Temple's inequality for Rydberg atoms with blockade on a star with three arms

The bonds ⟨ij⟩ are 1–2, 1–3, 1–4. Each atom is 0 or 1 (excited, at energy δ), and bonded atoms are never both excited. Each allowed flip has amplitude −g. Enclose the lowest eigenvalue E₀ for
  (a) g = 1; δ = 4
  (b) g = 1; δ = −3
  (c) g = 3; δ = −2

Bounds on energies and overlaps are rounded outwards (lower ones down, upper ones up). Percentages come from the rounded numbers as printed.

(a) No off-diagonal element is positive, so by Perron–Frobenius some ground state is nonnegative and has every symmetry. Up to the site permutations (2 3 4) and (2 3), the amplitudes (with their weights) are ψ₁ on 0000 (1), ψ₂ on 1000 (1), ψ₃ on 0100 (3), ψ₄ on 0110 (3), ψ₅ on 0111 (1). The weight w counts the configurations that share an amplitude. H is symmetric for the squared norm Σ wψ², and ⟨H⟩ = Σ wψ(Hψ)/Σ wψ². On the amplitudes, H acts as
  (Hψ)₁ = −ψ₂ − 3ψ₃
  (Hψ)₂ = −ψ₁ + 4ψ₂
  (Hψ)₃ = −ψ₁ + 4ψ₃ − 2ψ₄
  (Hψ)₄ = −2ψ₃ + 8ψ₄ − ψ₅
  (Hψ)₅ = −3ψ₄ + 12ψ₅

Delete row and column 1. What is left maps (1, 2, 1, 1) to (4, 6, 3, 9), so none of its levels is below the smallest entry-by-entry ratio of the second vector to the first (Barta). By interlacing, the second level of these equations is at least β = 3. Then ⟨(H − E₀)(H − β)⟩ ≥ 0 gives E₀ ≥ ⟨H⟩ − σ²/(β − ⟨H⟩), for a state of variance σ² with ⟨H⟩ < β (Temple), while E₀ ≤ ⟨H⟩.

ψ = (4, 1, 1, 0, 0) has Hψ = (−4, 0, 0, −2, 0), and
  ⟨ψ|ψ⟩ = 16 + 1 + 3 = 20
  ⟨ψ|Hψ⟩ = −16
  ⟨Hψ|Hψ⟩ = 16 + 12 = 28
So ⟨H⟩ = −16/20 = −4/5 = −0.8 and σ² = 28/20 − (16/20)² = 0.76. In terms of the three sums, Temple's bound is (β⟨ψ|Hψ⟩ − ⟨Hψ|Hψ⟩)/(β⟨ψ|ψ⟩ − ⟨ψ|Hψ⟩), so E₀ ≥ [3·(−16) − 28]/[3·20 + 16] = −1.

ψ = (16, 3, 4, 1, 0) has Hψ = (−15, −4, −2, 0, −3), and
  ⟨ψ|ψ⟩ = 256 + 9 + 48 + 3 = 316
  ⟨ψ|Hψ⟩ = −240 − 12 − 24 = −276
  ⟨Hψ|Hψ⟩ = 225 + 16 + 12 + 9 = 262
So ⟨H⟩ = −276/316 = −69/79 ≤ −0.8734 and σ² = 262/316 − (276/316)² ≈ 0.0663. Then E₀ ≥ [3·(−276) − 262]/[3·316 + 276] = −545/612 ≥ −0.8906. This state's squared overlap with the ground state is at least (β − ⟨H⟩)/(β − E₀) (Eckart), and so by the lower bound at least 0.995.

Hence −0.8906 ≤ E₀ ≤ −0.8734, a gap of 2.0% of the trial energy's depth below the best unsymmetrized configuration (at 0). Numerically (uncertified) E₀ ≈ −0.8834, so the upper bound has 58% of the slack.

(b) Now
  (Hψ)₁ = −ψ₂ − 3ψ₃
  (Hψ)₂ = −ψ₁ − 3ψ₂
  (Hψ)₃ = −ψ₁ − 3ψ₃ − 2ψ₄
  (Hψ)₄ = −2ψ₃ − 6ψ₄ − ψ₅
  (Hψ)₅ = −3ψ₄ − 9ψ₅

Delete row and column 5. What is left maps (2, 1, 3, 5) to (−10, −5, −21, −36), so β = −36/5.

ψ = (0, 0, 0, 1, 4) has Hψ = (0, 0, −2, −10, −39), and
  ⟨ψ|ψ⟩ = 3 + 16 = 19
  ⟨ψ|Hψ⟩ = −30 − 156 = −186
  ⟨Hψ|Hψ⟩ = 12 + 300 + 1521 = 1833
So ⟨H⟩ = −186/19 ≤ −9.7894 and σ² = 1833/19 − (186/19)² ≈ 0.6399. Then E₀ ≥ [−(36/5)·(−186) − 1833]/[−(36/5)·19 + 186] = −823/82 ≥ −10.0366.

ψ = (0, 0, 1, 3, 10) has Hψ = (−3, 0, −9, −30, −99), and
  ⟨ψ|ψ⟩ = 3 + 27 + 100 = 130
  ⟨ψ|Hψ⟩ = −27 − 270 − 990 = −1287
  ⟨Hψ|Hψ⟩ = 9 + 243 + 2700 + 9801 = 12753
So ⟨H⟩ = −1287/130 = −99/10 = −9.9 and σ² = 12753/130 − (1287/130)² = 0.09. Then E₀ ≥ [−(36/5)·(−1287) − 12753]/[−(36/5)·130 + 1287] = −149/15 ≥ −9.9334. This state's squared overlap with the ground state is at least 0.987.

Hence −9.9334 ≤ E₀ ≤ −9.9, a gap of 3.7% of the trial energy's depth below the best unsymmetrized configuration (at −9). Numerically E₀ ≈ −9.9084, so the lower bound has 75% of the slack.

(c) Now
  (Hψ)₁ = −3ψ₂ − 9ψ₃
  (Hψ)₂ = −3ψ₁ − 2ψ₂
  (Hψ)₃ = −3ψ₁ − 2ψ₃ − 6ψ₄
  (Hψ)₄ = −6ψ₃ − 4ψ₄ − 3ψ₅
  (Hψ)₅ = −9ψ₄ − 6ψ₅

Delete row and column 4. What is left maps (5, 3, 3, 1) to (−36, −21, −21, −6), so β = −36/5.

ψ = (1, 0, 2, 3, 4) has Hψ = (−18, −3, −25, −36, −51), and
  ⟨ψ|ψ⟩ = 1 + 12 + 27 + 16 = 56
  ⟨ψ|Hψ⟩ = −18 − 150 − 324 − 204 = −696
  ⟨Hψ|Hψ⟩ = 324 + 9 + 1875 + 3888 + 2601 = 8697
So ⟨H⟩ = −696/56 = −87/7 ≤ −12.4285 and σ² = 8697/56 − (696/56)² ≈ 0.8342. Then E₀ ≥ [−(36/5)·(−696) − 8697]/[−(36/5)·56 + 696] = −6143/488 ≥ −12.5882.

ψ = (6, 2, 8, 11, 15) has Hψ = (−78, −22, −100, −137, −189), and
  ⟨ψ|ψ⟩ = 36 + 4 + 192 + 363 + 225 = 820
  ⟨ψ|Hψ⟩ = −468 − 44 − 2400 − 4521 − 2835 = −10268
  ⟨Hψ|Hψ⟩ = 6084 + 484 + 30000 + 56307 + 35721 = 128596
So ⟨H⟩ = −10268/820 = −2567/205 ≤ −12.5219 and σ² = 128596/820 − (10268/820)² ≈ 0.0251. Then E₀ ≥ [−(36/5)·(−10268) − 128596]/[−(36/5)·820 + 10268] ≥ −12.5267. This state's squared overlap with the ground state is at least 0.999.

Hence −12.5267 ≤ E₀ ≤ −12.5219, a gap of 0.074% of the trial energy's depth below the best unsymmetrized configuration (at −6). Numerically E₀ ≈ −12.52373, so the lower bound has 62% of the slack.